Temple's bound for H₆⁵⁺ as an uneven chain

Nuclei 1–6, each of charge 1, are fixed on the z axis at 0, 0.6, 1.2, 2.1, 2.7 and 3.3. An electron in ℝ³, at distances r₁, …, r₆ from them, has H = −½Δ − 1/r₁ − … − 1/r₆ in atomic units. We enclose its ground energy E from a trial function's mean ⟨H⟩ and variance σ².

Bounds are rounded outwards (lower ones down, upper ones up), and gaps come from the printed numbers. Each basis's ⟨H⟩ and Eckart's numerator are rounded up, and ρ and Eckart's denominator down.

The point group D∞h makes the sites within {1,6}, {2,5} and {3,4} equivalent. The distances, which the sums use unrounded, are
site | to 1 | to 2 | to 3 | to 4 | to 5 | to 6 | others' charge/distance, summed | ⟨H⟩ in its 1s orbital
1 | 0 | 0.6 | 1.2 | 2.1 | 2.7 | 3.3 | 3.65 | −3.15
2 | 0.6 | 0 | 0.6 | 1.5 | 2.1 | 2.7 | 4.85 | −3.63
3 | 1.2 | 0.6 | 0 | 0.9 | 1.5 | 2.1 | 4.75 | −3.83

The ground state has no node, so the group leaves it unchanged, and all trial functions below are invariant too. If ρ is at most the next level of that symmetry, then ⟨(H−E)(H−ρ)⟩ ≥ 0, so E ≥ ⟨H⟩ − σ²/(ρ − ⟨H⟩) once ⟨H⟩ < ρ. Birman–Schwinger with N Sturmian shells on each of the 6 sites and a bounded tail certifies these floors under the first three such levels:
N | lowest | second | third | time
2 | −5.42 | −4.07 | −2.80 | 20 ms
4 | −4.87 | −3.09 | −2.11 | 20 ms
6 | −4.81 | −2.93 | −2.03 | 20 ms
8 | −4.80 | −2.89 | −2.01 | 30 ms
12 | −4.80 | −2.87 | −2.00 | 80 ms
20 | −4.790 | −2.866 | −1.998 | 0.4 s
So take ρ = −2.87.

As a first trial function u, add up
2e^(−1.5rᵢ²) + 2e^(−10rᵢ²) for i = 1,6;
−e^(−0.3rᵢ²) + 6e^(−1.5rᵢ²) + 5e^(−10rᵢ²) for i = 2,5;
2e^(−0.3rᵢ²) + 10e^(−1.5rᵢ²) + 6e^(−10rᵢ²) for i = 3,4.
With T = −½Δ and V = T − H, normalized u has ⟨T⟩ = 1.57, ⟨V⟩ = 6.34, ‖Tu‖² = 6.93, 2⟨Tu,Vu⟩ = 28.76 and ⟨V²⟩ = 45.76. So ⟨H⟩ is in [−4.78, −4.77] and σ² = ‖Hu‖² − ⟨H⟩² ≈ 6.93 − 28.76 + 45.76 − 22.80, from unrounded integrals, is at most 1.13, which gives E ≥ −4.78 − 1.13/1.9 ≥ −5.38.

Now give each site Gaussians with exponents 0.08×2.5ʲ, j = 0–31 for s, 1–10 for p, 1–6 for d and 2–4 for f, and keep their combinations of that symmetry; the interval integrals take 10 s. Temple uses the Ritz vector, and Lehmann's bound is Temple's maximized over the basis, which grows in j or in angular momentum, whichever gives the smaller σ². The split is the percentage of σ² within 0.06 of a site, from 0.06 to 0.6, and beyond 0.6 (uncertified).
basis | size | ⟨H⟩ | σ² ≤ | split | Temple | Lehmann | its gap/(−E)
s, j≤3 | 12 | −4.687 | 2.10 | 34/53/13 | −5.85 | −5.64 | 20%
s, j≤6 | 21 | −4.786 | 0.816 | 85/15/<1 | −5.22 | −5.16 | 7.8%
s, j≤10 | 33 | −4.7882 | 0.159 | 90/9/1 | −4.872 | −4.866 | 1.6%
s, j≤15 | 48 | −4.7882 | 0.0301 | 50/47/3 | −4.804 | −4.803 | 0.31%
sp, j≤15 | 78 | −4.78875 | 0.0170 | 86/12/2 | −4.7977 | −4.7973 | 0.18%
sp, j≤20 | 93 | −4.78875 | 0.00416 | 42/51/7 | −4.7910 | −4.7906 | 0.039%
spd, j≤20 | 111 | −4.788807 | 0.00152 | 98/1/1 | −4.78960 | −4.78959 | 0.016%
spd, j≤25 | 126 | −4.7888075 | 0.000181 | 84/10/6 | −4.788902 | −4.788899 | 0.0019%
spd, j≤31 | 144 | −4.7888075 | 4.07×10⁻⁵ | 30/44/26 | −4.788829 | −4.788826 | 0.00039%
spdf, j≤31 | 153 | −4.7888075 | 4.08×10⁻⁵ | 30/44/26 | −4.788829 | −4.788826 | 0.00039%
In the last row Temple's bound is 4.08×10⁻⁵/1.92 ≈ 2.1×10⁻⁵ under ⟨H⟩, and beats the Sturmian floor −4.790.

Raising the top exponent from 7.3×10⁶ to 7.1×10⁸ divides σ² by 8.4 and lifts Temple's bound by 0.00070, while the unrounded ⟨H⟩ moves by less than 10⁻⁹. A missing cusp costs variance in proportion to (charge × ψ)² at the site. The best ψ has |ψ| = 0.30 at {1,6}, |ψ| = 0.64 at {2,5} and |ψ| = 0.79 at {3,4}, which, counting every site, predicts shares of 8%, 36% and 56%; within 0.06 of the sites, the row spd, j≤20 has 8%, 36% and 56%.

Leaving out some of the 153 functions moves the two unrounded bounds as follows:
left out | ⟨H⟩ rises by | Lehmann falls by
j>10 | 7.0×10⁻⁶ | 0.071
exponents up to 0.2 | 4.5×10⁻⁶ | 1.8×10⁻⁵
p | 3.5×10⁻⁵ | 0.0014
d | 2.5×10⁻⁵ | 0.00057
f | 1.0×10⁻⁸ | 1.2×10⁻⁷
those on {1,6} | 0.0013 | 0.0017
those on {2,5} | 0.0055 | 0.026
those on {3,4} | 0.010 | 0.031

With ρ = −4.07 from N = 2, Temple's last gap would be 5.7×10⁻⁵ in place of 2.1×10⁻⁵. Ignoring symmetry, ρ couldn't exceed the first excited level, about −4.072 (uncertified), which would widen the gap at least 2.6-fold. Lehmann's method with two levels under ρ = −2 gives E ≥ −4.788820. Its floor for the second level of this symmetry, with the second Ritz value, puts that level in [−2.864202, −2.864163], which is [1.924605, 1.924657] above E. By Eckart's inequality, at most (⟨H⟩ − E)/(ρ − E) ≤ 1.3×10⁻⁵/1.91 ≤ 6.9×10⁻⁶ of the last Ritz vector's squared norm lies outside the true state. Altogether −4.78882 ≤ E ≤ −4.7888075.